Squares of differential operators for a quartic dispersion

(a) On the line, with p = −i d/dx, let H = p⁴ + (1/2)px²p + 2p² + 2x⁴ − x². Enclose E₀, the infimum of ⟨H⟩.
(b) As in (a), with H = p⁴ + px²p + 2p² + 2x⁴ − x².
(c) As in (a), with H = p⁴ + 4px²p + 2p² + 2x⁴ − x².

Bounds are rounded outwards (lower ones down, upper ones up). Gaps and percentages come from the rounded numbers as printed.

(a) H is real, so take ψ real. Products are reduced by parts: ∫fψψ′ = −½∫f′ψ², ∫fψ′ψ″ = −½∫f′ψ′² and ∫fψψ″ = ∫(½f″ψ² − fψ′²).

The squares
  ‖ψ″ − (1/4)x²ψ + (2/3)ψ‖² = ⟨p⁴ + (1/2)px²p − (4/3)p² + (1/16)x⁴ − (1/3)x² − 1/18⟩
  (31/16)‖x²ψ − (56/93)ψ‖² = ⟨(31/16)x⁴ − (7/3)x² + 196/279⟩
  (10/3)‖ψ′ + (7/10)xψ‖² = ⟨(10/3)p² + (49/30)x² − 7/3⟩
  (1/30)‖xψ‖² = ⟨(1/30)x²⟩
add up to ⟨H − 941/558⟩, so E₀ ≥ 941/558 > 1.68.

Mixing xψ′ into the squares does better:
  ‖ψ″ + (7/5)x²ψ + (9/5)xψ′ + (7/10)ψ‖² = ⟨p⁴ + (11/25)px²p − (16/5)p² + (49/25)x⁴ − (28/5)x² + 203/100⟩
  (1/25)‖x²ψ + (3/4)xψ′ − 2ψ‖² = ⟨(9/400)px²p + (1/25)x⁴ − (1/4)x² + 11/50⟩
  (3/80)‖xψ′‖² = ⟨(3/80)px²p⟩
  (26/5)‖ψ′ + (25/26)xψ‖² = ⟨(26/5)p² + (125/26)x² − 5⟩
  (11/260)‖xψ‖² = ⟨(11/260)x²⟩
These add up to ⟨H − 11/4⟩, so E₀ ≥ 11/4 = 2.75.

The state e^(−x²/2) has ⟨p⁴⟩ = 3/4, ⟨px²p⟩ = 3/4, ⟨p²⟩ = 1/2, ⟨x⁴⟩ = 3/4 and ⟨x²⟩ = 1/2, so E₀ ≤ 3/4 + 3/8 + 1 + 3/2 − 1/2 = 25/8 < 3.13.

The state (1 + 2x²/5)e^(−4x²/5) has ⟨p⁴⟩ = 336/415, ⟨px²p⟩ = 273/332, ⟨p²⟩ = 44/83, ⟨x⁴⟩ = 13425/21248 and ⟨x²⟩ = 635/1328, so E₀ ≤ 336/415 + 273/664 + 88/83 + 13425/10624 − 635/1328 < 3.07.

So 2.75 ≤ E₀ ≤ 3.07, a gap of 11% of the height above the least value of H's Weyl symbol (2.90). Numerically (uncertified) E₀ ≈ 3.025. On the same scale the lower bounds 1.68 and 2.75 miss it by 46% and 9.5%, and the upper bounds 3.13 and 3.07 by 3.6% and 1.6%.

(b) The squares
  ‖ψ″ − (1/2)x²ψ + (2/3)ψ‖² = ⟨p⁴ + px²p − (4/3)p² + (1/4)x⁴ − (2/3)x² − 5/9⟩
  (7/4)‖x²ψ − (4/7)ψ‖² = ⟨(7/4)x⁴ − 2x² + 4/7⟩
  (10/3)‖ψ′ + (7/10)xψ‖² = ⟨(10/3)p² + (49/30)x² − 7/3⟩
  (1/30)‖xψ‖² = ⟨(1/30)x²⟩
add up to ⟨H − 146/63⟩, so E₀ ≥ 146/63 > 2.317.

Mixing xψ′ into the squares does better:
  ‖ψ″ + (141/100)x²ψ + (39/20)xψ′ + (3/4)ψ‖² = ⟨p⁴ + (393/400)px²p − (69/20)p² + (19881/10000)x⁴ − (12267/2000)x² + 48/25⟩
  (119/10000)‖x²ψ + (15/17)xψ′ − (75/119)ψ‖² = ⟨(63/6800)px²p + (119/10000)x⁴ − (93/2000)x² + 27/2380⟩
  (7/850)‖xψ′ − (5/7)ψ‖² = ⟨(7/850)px²p + 6/595⟩
  (109/20)‖ψ′ + (531/545)xψ‖² = ⟨(109/20)p² + (281961/54500)x² − 531/100⟩
  (349/54500)‖xψ‖² = ⟨(349/54500)x²⟩
These add up to ⟨H − 1179/350⟩, so E₀ ≥ 1179/350 > 3.368.

The state e^(−x²/2) has ⟨p⁴⟩ = 3/4, ⟨px²p⟩ = 3/4, ⟨p²⟩ = 1/2, ⟨x⁴⟩ = 3/4 and ⟨x²⟩ = 1/2, so E₀ ≤ 3/4 + 3/4 + 1 + 3/2 − 1/2 = 7/2 = 3.5.

So 3.368 ≤ E₀ ≤ 3.500, a gap of 4.3% of the height above the least value of H's Weyl symbol (3.06). Numerically (uncertified) E₀ ≈ 3.4399. On the same scale the lower bounds 2.317 and 3.368 miss it by 37% and 2.3%, and the upper by 2.0%.

(c) The squares
  ‖ψ″ − (11/8)x²ψ + (21/16)ψ‖² = ⟨p⁴ + (11/4)px²p − (21/8)p² + (121/64)x⁴ − (231/64)x² − 263/256⟩
  (7/64)‖x²ψ − (9/14)ψ‖² = ⟨(7/64)x⁴ − (9/64)x² + 81/1792⟩
  (5/4)‖xψ′‖² = ⟨(5/4)px²p⟩
  (37/8)‖ψ′ + (57/74)xψ‖² = ⟨(37/8)p² + (3249/1184)x² − 57/16⟩
  (7/1184)‖xψ‖² = ⟨(7/1184)x²⟩
add up to ⟨H − 509/112⟩, so E₀ ≥ 509/112 > 4.544.

Mixing xψ′ into the squares does better:
  ‖ψ″ + (7/5)x²ψ + (13/5)xψ′ + (11/10)ψ‖² = ⟨p⁴ + (99/25)px²p − (24/5)p² + (49/25)x⁴ − (196/25)x² + 23/20⟩
  (1/25)‖x²ψ − xψ′ − ψ‖² = ⟨(1/25)px²p + (1/25)x⁴ + (1/25)x²⟩
  (34/5)‖ψ′ + xψ‖² = ⟨(34/5)p² + (34/5)x² − 34/5⟩
These add up to ⟨H − 113/20⟩, so E₀ ≥ 113/20 = 5.65.

The state e^(−x²/2) has ⟨p⁴⟩ = 3/4, ⟨px²p⟩ = 3/4, ⟨p²⟩ = 1/2, ⟨x⁴⟩ = 3/4 and ⟨x²⟩ = 1/2, so E₀ ≤ 3/4 + 3 + 1 + 3/2 − 1/2 = 23/4 = 5.75.

So 5.650 ≤ E₀ ≤ 5.750, a gap of 2.6% of the height above the least value of H's Weyl symbol (3.86). Numerically (uncertified) E₀ ≈ 5.7385. On the same scale the lower bounds 4.544 and 5.650 miss it by 31% and 2.3%, and the upper by 0.30%.